When does the well r(1 + r)e^(−r) first bind in the s wave? Pointwise and averaged bounds

Take H = −∇² − g v(r) (ħ = 1, mass ½) in the continuum in three dimensions, with v(r) = r(1 + r)e^(−r). Bound states with ℓ = 0 appear at g = g₁, g₂, …. Write the radial function at zero energy as f/r, and bound g₁ by iterating from f₀ = 1. Compare the start 1 − e^(−r), and the case of v multiplied by e^(−r).

Bounds are rounded outwards (lower ones down, upper ones up), and Temple's parameter ρ is rounded down. Errors and gaps come from the printed numbers.

Let h = Gf be the bounded solution of −h″ = v f with h(0) = 0. G has a positive kernel and eigenvalues 1/gⱼ, so g₁ lies between the extremes of f/Gf for any positive f (Collatz–Wielandt). Put fₙ₊₁ = Gfₙ.

v f₀ = (r + r²)e^(−r)
f₁ = 8 − (8 + 5r + r²)e^(−r)
f₀/f₁ has its minimum 1/8 = 1/8 = 0.125 at r = ∞, and diverges at r = 0.
v f₁ = (8r + 8r²)e^(−r) − (8r + 13r² + 6r³ + r⁴)e^(−2r)
f₂ = 203/4 − (64 + 40r + 8r²)e^(−r) + (53/4 + 73r/4 + 10r² + 5r³/2 + r⁴/4)e^(−2r)
f₁/f₂ has its minimum 8/(203/4) = 32/203 ≈ 0.15764 at r = ∞, and has its maximum, from the slopes, 3/(63/4) = 4/21 ≈ 0.19048 at r = 0.
v f₂ = (203r/4 + 203r²/4)e^(−r) − (64r + 104r² + 48r³ + 8r⁴)e^(−2r) + (53r/4 + 63r²/2 + 113r³/4 + 25r⁴/2 + 11r⁵/4 + r⁶/4)e^(−3r)
f₃ = 450901/1458 − (406 + 1015r/4 + 203r²/4)e^(−r) + (106 + 146r + 80r² + 20r³ + 2r⁴)e^(−2r) − (13501/1458 + 19549r/972 + 56r²/3 + 3037r³/324 + 145r⁴/54 + 5r⁵/12 + r⁶/36)e^(−3r)
f₂/f₃ has its minimum (203/4)/(450901/1458) = 147987/901802 ≈ 0.16410 at r = ∞, and has its maximum, from the slopes, (63/4)/(22822/243) = 15309/91288 ≈ 0.16770 at r = 0. Then f₄ is found in the same way, but not written out.

G is symmetric, so aᵢ₊ⱼ = ∫₀^∞ v fᵢ fⱼ dr depends only on i + j, and each aₖ/aₖ₊₁ is a Rayleigh quotient above g₁.
a₀ = 1 + 2 = 3
a₁ = 8 + 16 − 2 − 13/4 − 9/4 − 3/4 = 63/4 = 15.75, a₀/a₁ = 4/21 ≈ 0.1904762
a₂ = 22822/243 ≈ 93.91770, a₁/a₂ = 15309/91288 ≈ 0.1677000
a₃ ≈ 566.84316, a₂/a₃ ≈ 0.1656855
a₄ ≈ 3426.5301, a₃/a₄ ≈ 0.1654277

Temple's inequality needs a number ρ ≤ g₂. Here Tr G = ∫ r v dr = 8, so g₁ ≤ a₁/a₂ ≤ 0.1678 gives g₂ ≥ 1/(8 − 1/0.1678) ≥ 0.49. With ρ = 0.49, g₁ ≥ (ρaₖ₊₁ − aₖ)/(ρaₖ₊₂ − aₖ₊₁) if the numerator is positive, and k = 0 gives about 4.71750/30.2697. The row for fₙ gives the extremes of fₙ₋₁/fₙ, and then Temple's lower and Rayleigh's upper bound from the unrounded moments up to a₂ₙ, each pair with its relative gap.

iterate | least ratio | greatest | gap/g₁ | Temple | Rayleigh | gap/g₁
f₁ | 0.125 | none | open | 0.1558 | 0.1678 | 7.3%
f₂ | 0.1576 | 0.191 | 20% | 0.165296 | 0.165428 | 0.080%
f₃ | 0.1641 | 0.1678 | 2.2% | 0.1653840 | 0.16538670 | 0.0016%
f₄ | 0.16518 | 0.16569 | 0.31% | 0.165385787 | 0.165385843 | 0.000034%

A validated node count gives 0.1653858242 < g₁ < 0.1653858243, and g₂ ≈ 1.139. Measured from the middle of that interval, the last step divided the least ratio's error by 6.2 and Rayleigh's by 47. Knowing g₂ ≥ 1.13 would raise Temple's bound at f₂ to 0.1653835, and cut its error from 0.054% to 0.0014%.

Starting instead from f₀ = 1 − e^(−r):
v f₀ = (r + r²)e^(−r) − (r + r²)e^(−2r)
f₁ = 59/8 − (8 + 5r + r²)e^(−r) + (5/8 + 3r/4 + r²/4)e^(−2r)
f₀/f₁ has its minimum 1/(59/8) = 8/59 ≈ 0.13559 at r = ∞, and has its maximum, from the slopes, 1/(5/2) = 2/5 = 0.4 at r = 0.
v f₁ = (59r/8 + 59r²/8)e^(−r) − (8r + 13r² + 6r³ + r⁴)e^(−2r) + (5r/8 + 11r²/8 + r³ + r⁴/4)e^(−3r)
f₂ = 44749/972 − (59 + 295r/8 + 59r²/8)e^(−r) + (53/4 + 73r/4 + 10r² + 5r³/2 + r⁴/4)e^(−2r) − (70/243 + 385r/648 + 35r²/72 + 5r³/27 + r⁴/36)e^(−3r)
f₁/f₂ has its minimum (59/8)/(44749/972) = 14337/89498 ≈ 0.16019 at r = ∞, and has its maximum, from the slopes, (5/2)/(4583/324) = 810/4583 ≈ 0.17674 at r = 0.
a₀ = 1 + 2 − 1/2 − 1/2 + 1/9 + 2/27 = 59/27 ≈ 2.185185
a₁ = 528407/41472 ≈ 12.74130, a₀/a₁ = 90624/528407 ≈ 0.1715042
a₂ ≈ 76.67253, a₁/a₂ ≈ 0.1661781
So a₁/a₂ gives g₁ ≤ 0.16618, an error of 0.48% instead of 1.5%, and f₁/f₂ lies between 0.1601 and 0.177, a gap of 10% instead of 20%.

For v multiplied by e^(−r), from f₀ = 1:
v f₀ = (r + r²)e^(−2r)
f₁ = 5/8 − (5/8 + 3r/4 + r²/4)e^(−2r)
f₀/f₁ has its minimum 1/(5/8) = 8/5 = 1.6 at r = ∞, and diverges at r = 0.
v f₁ = (5r/8 + 5r²/8)e^(−2r) − (5r/8 + 11r²/8 + r³ + r⁴/4)e^(−4r)
f₂ = 631/2048 − (25/64 + 15r/32 + 5r²/32)e^(−2r) + (169/2048 + 7r/32 + 55r²/256 + 3r³/32 + r⁴/64)e^(−4r)
f₁/f₂ has its minimum (5/8)/(631/2048) = 1280/631 ≈ 2.0285 at r = ∞, and has its maximum, from the slopes, (1/2)/(103/512) = 256/103 ≈ 2.4854 at r = 0.
a₀ = 1/4 + 1/4 = 1/2 = 0.5
a₁ = 5/32 + 5/32 − 5/128 − 11/256 − 3/128 − 3/512 = 103/512 ≈ 0.2011719, a₀/a₁ = 256/103 ≈ 2.485437
a₂ = 46201/497664 ≈ 0.09283573, a₁/a₂ = 100116/46201 ≈ 2.166966
a₃ ≈ 0.04341496, a₂/a₃ ≈ 2.138335
a₄ ≈ 0.02033886, a₃/a₄ ≈ 2.134582
Tr G = 5/8 = 0.625 and g₁ ≤ a₁/a₂ ≤ 2.167 allow ρ = 6.11. Temple's quotient at f₂ is about 0.172430/0.0808555, so the moments give 2.1325 ≤ g₁ ≤ 2.13459, while f₁/f₂ lies between 2.02 and 2.49. These gaps are 0.098% and 22% of the node count's g₁ ≈ 2.134.